Solvable potentials from below for a well between two plateaus

A particle on the line has H = −d²/dx² + V with V = −(1/4) tanh³x + 4 tanh²x + (1/4) tanh x (ħ²/2m = 1). E₀ < E₁ < … are its levels. Bound the first levels from below, each by its own solvable potential, and enclose the spacing E₁ − E₀.

Bounds are rounded outwards (lower ones down, upper ones up). Percentages and bounds on E₁ − E₀ come from the rounded numbers as printed.

Put t = tanh x ∈ (−1, 1), so that t′ = 1 − t² and V = −t³/4 + 4t² + t/4, which tends to 4 on the left and 4 on the right.

By the min–max principle, V ≥ V₀ + C everywhere puts each level at least C above the matching level of V₀. The best V₀ can differ for each n.

Level n = 0. The Rosen–Morse potential V₀ = 874t²/225 + 46t/375 has levels eₙ = 874/225 − (23/15 − n)² − (529/140625)/(23/15 − n)² while 23/15 − n > √345/75, and a continuum from 4232/1125. Since
  V − V₀ + 1/40 = −t³/4 + 26t²/225 + 191t/1500 + 1/40 = (t + 3/10)²(147799/568800 − t/4) + (361/63200)(t − 101/190)² ≥ 0
min–max gives E₀ ≥ 2872/1875 − 1/40 = 22601/15000.

Level n = 1. The Rosen–Morse potential V₀ = 104t²/25 + 8t/625 has levels eₙ = 104/25 − (8/5 − n)² − (16/390625)/(8/5 − n)² while 8/5 − n > 2/25, and a continuum from 2592/625. Since
  V − V₀ + 108/625 = −t³/4 − 4t²/25 + 593t/2500 + 108/625 = (1 − t)[(1/4)(t + 41/50)² + 47/10000] ≥ 0
min–max gives E₁ ≥ 534359/140625 − 108/625 = 510059/140625.

Upper bounds. The eigenvalues of H on any two-dimensional subspace, its Ritz values, lie above E₀ and E₁ in turn. Take φ = (sech x)^(3/5) and the orthogonal χ = tφ. Matrix elements are taken as (g, Hh) = ∫(g′h′ + Vgh). Averaging over the normalized φ², (n + 6/5)⟨tⁿ⁺¹⟩ = n⟨tⁿ⁻¹⟩, so ⟨t⟩ = 0, ⟨t²⟩ = 5/11, ⟨t³⟩ = 0, ⟨t⁴⟩ = 25/77 and ⟨t⁵⟩ = 0. Then
  (φ, Hφ) = ⟨−t³/4 + 109t²/25 + t/4⟩ = 109/55
  (φ, Hχ) = ⟨−t⁴/4 + 124t³/25 + t²/4 − 3t/5⟩ = −25/308 + 5/44 = 5/154
  (χ, Hχ) = ⟨−t⁵/4 + 164t⁴/25 + t³/4 − 16t²/5 + 1⟩ = 164/77 − 16/11 + 1 = 129/77
  ‖χ‖² = ⟨t²⟩ = 5/11
The Ritz values solve (E − 109/55)(E − 129/35) = 5/2156, so E₀ ≤ 1091/385 − √((328/385)² + 5/2156) < 1.981 and E₁ ≤ 1091/385 + √((328/385)² + 5/2156) < 3.688.

So 1.506 ≤ E₀ ≤ 1.981 and 3.627 ≤ E₁ ≤ 3.688, which gives 1.646 ≤ E₁ − E₀ ≤ 2.182. Numerically (not certified) the levels are 1.5600 and 3.6852, so the lower bounds 1.506 and 3.627 miss by 2.5% and 2.7% of the first spacing.